Order of two Bloch levels at Y in a rectangular lattice with plane group p2mm

A particle in the infinite continuum has H = −∇² + V, with

V = 0.2 C₁ + 0.4 C₂ + 0.2 C₃
C₁ = cos x
C₂ = cos x cos y
C₃ = cos 2y

The coordinates are the phases bᵢ·r of the cell's reciprocal basis, so ∇² = ∂x² + 0.5∂y², with energies in units of ħ²b₁²/2m. Reciprocal vectors G = (h, j) have integer entries, and |G|² = h² + 0.5j².

At Bloch vector k = (0, 1/2), sector A is even under (x, y) → (−x, −y) and (x, −y). Sector B is even under (−x, y), and odd under (x, −y). Bound their lowest levels, E_A and E_B, and Δ = E_B − E_A.

Bounds are rounded outwards (lower ones down, upper ones up). Percentages, and bounds on Δ for this V, come from the printed numbers.

Term by term V ≥ −(0.2×1 + 0.4×1 + 0.2×1) = −0.8, and subdividing the cell proves V ≥ v = −0.501.

Sector A has symmetrized waves of kinetic energy 0.125, 1.125, 1.125, …, of which eight are needed.

function | kinetic energy t | mean square
f₁ = cos(y/2) | 0.125 | 1/2
f₂ = cos x cos(y/2) | 1.125 | 1/4
f₃ = cos(3y/2) | 1.125 | 1/2
f₄ = cos x cos(3y/2) | 2.125 | 1/4
f₅ = cos(5y/2) | 3.125 | 1/2
f₆ = cos 2x cos(y/2) | 4.125 | 1/4
f₇ = cos x cos(5y/2) | 4.125 | 1/4
f₈ = cos 2x cos(3y/2) | 5.125 | 1/4

C₁f₁ = f₂
C₂f₁ = (1/2) f₂ + (1/2) f₄
C₃f₁ = (1/2) f₃ + (1/2) f₅
Vf₁ = 0.4 f₂ + 0.1 f₃ + 0.2 f₄ + 0.1 f₅
C₁f₂ = (1/2) f₁ + (1/2) f₆
C₂f₂ = (1/4) f₁ + (1/4) f₃ + (1/4) f₆ + (1/4) f₈
C₃f₂ = (1/2) f₄ + (1/2) f₇
Vf₂ = 0.2 f₁ + 0.1 f₃ + 0.1 f₄ + 0.2 f₆ + 0.1 f₇ + 0.1 f₈

So f₁ has energy θ = 0.125, and squared couplings (after normalization) w₂ = 0.4²/2 = 0.08, w₃ = 0.1² = 0.01, w₄ = 0.2²/2 = 0.02 and w₅ = 0.1² = 0.01. Orthogonal to f₁ and f₂, H ≥ t + v ≥ 1.125 − 0.501 = 0.624. So E = 0.031 is a lower bound if the Schur complement of H − E on f₁ and f₂ is nonnegative. Each other function lowers that by at most the product of its couplings over t + v − E, which leaves 1/2 × [[a, b], [b, c]], with
a = 0.094 − 0.01/0.593 − 0.02/1.593 − 0.01/2.593 ≥ 0.0607
c = 0.547 − 0.01/0.593 − 0.005/1.593 − 0.025/3.593 − 0.005/4.593 ≥ 0.5189
|b| = |0.2 − 0.01/0.593 − 0.01/1.593| ≤ 0.1769
As a > 0 and ac ≥ b², E_A ≥ 0.031. From above, f₁ + u f₂ has energy (0.125 + 0.4 u + 0.5625 u²)/(1 + 0.5 u²), and u = −0.37 gives E_A ≤ 0.051.

Sector B starts at t = 0.125, 1.125, 1.125, …, of which seven are needed.

function | t | mean square
g₁ = sin(y/2) | 0.125 | 1/2
g₂ = cos x sin(y/2) | 1.125 | 1/4
g₃ = sin(3y/2) | 1.125 | 1/2
g₄ = cos x sin(3y/2) | 2.125 | 1/4
g₅ = sin(5y/2) | 3.125 | 1/2
g₆ = cos x sin(5y/2) | 4.125 | 1/4
g₇ = sin(7y/2) | 6.125 | 1/2

C₁g₁ = g₂
C₂g₁ = −(1/2) g₂ + (1/2) g₄
C₃g₁ = −(1/2) g₃ + (1/2) g₅
Vg₁ = −0.1 g₃ + 0.2 g₄ + 0.1 g₅
C₁g₃ = g₄
C₂g₃ = (1/2) g₂ + (1/2) g₆
C₃g₃ = −(1/2) g₁ + (1/2) g₇
Vg₃ = −0.1 g₁ + 0.2 g₂ + 0.2 g₄ + 0.2 g₆ + 0.1 g₇

Here θ = 0.125, and w₃ = 0.1² = 0.01, w₄ = 0.2²/2 = 0.02 and w₅ = 0.1² = 0.01. Keeping g₁ and g₃, with E = 0.0948 below 1.125 − 0.501:
a = 0.0302 − 0.02/1.5292 − 0.01/2.5292 ≥ 0.01316
c = 1.0302 − 0.02/0.5292 − 0.02/1.5292 − 0.02/3.5292 − 0.01/5.5292 ≥ 0.97185
|b| = |−0.1 − 0.02/1.5292| ≤ 0.11308
As a > 0 and ac ≥ b², E_B ≥ 0.0948. From above, g₁ + u g₃ has energy (0.125 − 0.2 u + 1.125 u²)/(1 + u²), and u = 0.099 gives E_B ≤ 0.1151.

So far 0.0438 ≤ Δ ≤ 0.0841, which already puts A lower. Now let P project on a sector's n functions of least kinetic energy, listed above or not. Ritz's upper bound ignores the rest. Schur's lower bound keeps the couplings to them, but lowers V to −0.501 among them. Aronszajn's lowers W = V + 0.501 ≥ 0 to WP(PWP)⁻¹PW, and also bounds the second level, which Temple's inequality needs.

sector | n | Ritz (upper) | Schur | Aronszajn | Temple | (upper − best lower)/splitting | time
A | 1 | 0.13 | −0.03 | 0.00 | −0.12 | 210% | 4 ms
A | 3 | 0.048 | 0.035 | 0.035 | 0.021 | 21% | 3 ms
A | 7 | 0.03816 | 0.03797 | 0.03798 | 0.03725 | 0.29% | 3 ms
A | 16 | 0.03799449 | 0.03799445 | 0.03799445 | 0.03799412 | 6.5×10⁻⁵% | 4 ms
B | 1 | 0.125 | 0.089 | 0.091 | 0.044 | 55% | 3 ms
B | 3 | 0.115 | 0.094 | 0.096 | 0.073 | 31% | 4 ms
B | 7 | 0.100043 | 0.099967 | 0.099968 | 0.099550 | 0.12% | 4 ms
B | 16 | 0.09997295 | 0.09997292 | 0.09997292 | 0.09997264 | 4.8×10⁻⁵% | 3 ms

Hence 0.06197843 ≤ Δ ≤ 0.06197850, and A is lower. Among all the levels at this k (uncertified), E_A is band 1 and E_B is band 2.

First-order perturbation theory gives Δ = 0, missing the splitting. Second order gives 0.125 − 0.09/1 − 0.02/2 − 0.01/3 ≈ 0.02167 for A, which is provably too low, by about 26% of |Δ|. For B it gives 0.125 − 0.01/1 − 0.02/2 − 0.01/3 ≈ 0.10167, which is provably too high, by about 2.7% of |Δ|.

By Hellmann–Feynman, ⟨C⟩ is a level's slope in that term's amplitude. Every term has mean 0 in f₁ and g₁. The means in the converged states are uncertified, and the last column is proved.

term | mean in state A | in state B | Δ without the term
C₁ | −0.33 | −0.04 | [−0.000001, 0.000001]
C₂ | −0.19 | −0.04 | [−0.000001, 0.000001]
C₃ | −0.07 | −0.14 | [0.0763, 0.0764]